The order of the low levels of LiHe₂H⁶⁺ (line with spacings R, 3R/2 and R, R = 1.25 bohr)

Two electrons move in the continuum around fixed nuclei: He(1), He(2), Li and H lie on a line in that order, with spacings R, 3R/2 and R, where R = 1.25. In atomic units Ĥ = h₁ + h₂ + 1/r₁₂, with h = −∇²/2 − 2/r_He(1) − 2/r_He(2) − 3/r_Li − 1/r_H. Energies omit the nuclear repulsion, 3/1.25 + 4/1.25 + 6/1.875 + 2/3.125 + 6/3.125 + 2/4.375 ≈ 11.817. The point group is C∞v, of whose rotations about the z axis only multiples of 45° are used to sort the states. Levels are numbered 1¹Σ⁺, 2¹Σ⁺, … in each sector. How much of their order can be proved?

Bounds are rounded outwards (lower ones down, upper ones up). Gaps come from the printed numbers.

The states of h below −2.07 are counted by the eigenvalues above 1 of its Birman–Schwinger kernel. Expanding that in 1540 Sturmians, with a bound on the rest, shows that eigenvalue number 16 is at most 0.964, so there are only 15: 7×σ + 3×π + δ. Gaussian orbitals |i⟩ approximate those, and 3×π + 6×σ more allow for correlation. Bounds on their residuals prove h ≥ Σ eᵢ|i⟩⟨i| − 2.07(1 − P), where P projects on all 27. These are the main ones used below, with their radius about the centre of charge, their mean inverse distance from each kind of centre (which shows where they sit) and their e:

orbital | √⟨r²⟩ | ⟨1/r_He(1)⟩ | ⟨1/r_He(2)⟩ | ⟨1/r_Li⟩ | ⟨1/r_H⟩ | e
1σ | 1.23 | 0.32 | 0.55 | 2.98 | 0.80 | −7.016
2σ | 1.34 | 1.11 | 1.89 | 0.52 | 0.31 | −5.595
3σ | 1.85 | 1.69 | 1.05 | 0.49 | 0.31 | −4.347
4σ | 2.19 | 0.37 | 0.52 | 0.92 | 1.32 | −3.481
1π | 1.6 | 0.42 | 0.65 | 0.76 | 0.48 | −3.383
5σ | 1.8 | 0.48 | 0.80 | 0.87 | 0.47 | −3.050

Without repulsion a configuration has its bare energy, the sum of its e. A state with an electron outside P is only known to lie above −7.016 − 2.07 = −9.086, a ceiling on every bound from these orbitals. Bazley's projection restores part of the repulsion: by Cauchy–Schwarz, 1/r₁₂ is at least the operator that is (Q r₁₂ Q)⁻¹ on a set Q of configurations and 0 elsewhere, so that replacement lowers every level. Here Q holds all 729 products, and the true Ĥ in the same space gives upper bounds (19 s). Each gap is relative to the level's distance below the one-electron ion at −7.015.

level | leading configuration (uncertified) | its bare energy | lower | upper | gap
1¹Σ⁺ | (1σ)² 77% | −7.016 − 7.016 = −14.032 | −12.509 | −12.382 | 2.4%
1³Σ⁺ | 1σ 2σ 99% | −7.016 − 5.595 = −12.611 | −12.140 | −12.134 | 0.12%
2¹Σ⁺ | 1σ 2σ 76% | −7.016 − 5.595 = −12.611 | −12.082 | −12.037 | 0.90%
2³Σ⁺ | 1σ 3σ 97% | −7.016 − 4.347 = −11.363 | −10.923 | −10.914 | 0.23%
3¹Σ⁺ | 1σ 3σ 95% | −7.016 − 4.347 = −11.363 | −10.892 | −10.874 | 0.47%
4¹Σ⁺ | (2σ)² 95% | −5.595 − 5.595 = −11.190 | −10.142 | −10.077 | 2.1%
1³Π | 1σ 1π 86% | −7.016 − 3.383 = −10.399 | −9.804 | −9.790 | 0.50%
1¹Π | 1σ 1π 79% | −7.016 − 3.383 = −10.399 | −9.780 | −9.759 | 0.77%
3³Σ⁺ | 1σ 4σ 98% | −7.016 − 3.481 = −10.497 | −9.775 | −9.745 | 1.1%
5¹Σ⁺ | 1σ 4σ 93% | −7.016 − 3.481 = −10.497 | −9.676 | −9.609 | 2.6%
4³Σ⁺ | 1σ 5σ 94% | −7.016 − 3.050 = −10.066 | −9.483 | −9.463 | 0.82%

The same calculation puts every other level at −9.408 or above, so exactly 5·1 + 1·2 + 4·3 + 1·6 = 25 states lie lower, counting each level's spin and spatial degeneracy. The proved order is 1¹Σ⁺ < 1³Σ⁺ < 2¹Σ⁺ < 2³Σ⁺ < 3¹Σ⁺ < 4¹Σ⁺ < 1³Π < {1¹Π, 3³Σ⁺} < 5¹Σ⁺ < 4³Σ⁺, with overlapping enclosures in braces. Repulsion puts 1¹Π below 5¹Σ⁺, although 1σ 1π starts 0.098 above 1σ 4σ.

Separate Temple–Lehmann bounds with correlated Gaussians narrow 1¹Σ⁺ to [−12.39174, −12.391396], 1³Σ⁺ to [−12.134582, −12.134443], 2¹Σ⁺ to [−12.04291, −12.04221] and 1³Π to [−9.79574, −9.79341].

Where one configuration makes up at least half of both a triplet and a singlet of the same symmetry, the best of these enclosures test Hund's rule. The means are those of the pure configuration in each spin:

configuration | levels | ⟨r₁₂⟩ | ⟨1/r₁₂⟩ | singlet − triplet | lower level
1σ 2σ | 1³Σ⁺, 2¹Σ⁺ | 2.26, 2.22 | 0.487, 0.528 | [0.091533, 0.092372] | triplet
1σ 3σ | 2³Σ⁺, 3¹Σ⁺ | 2.65, 2.62 | 0.455, 0.502 | [0.022, 0.049] | triplet
1σ 1π | 1³Π, 1¹Π | 1.76, 1.67 | 0.686, 0.789 | [0.01341, 0.03674] | triplet
1σ 4σ | 3³Σ⁺, 5¹Σ⁺ | 1.57, 1.47 | 0.767, 0.943 | [0.069, 0.166] | triplet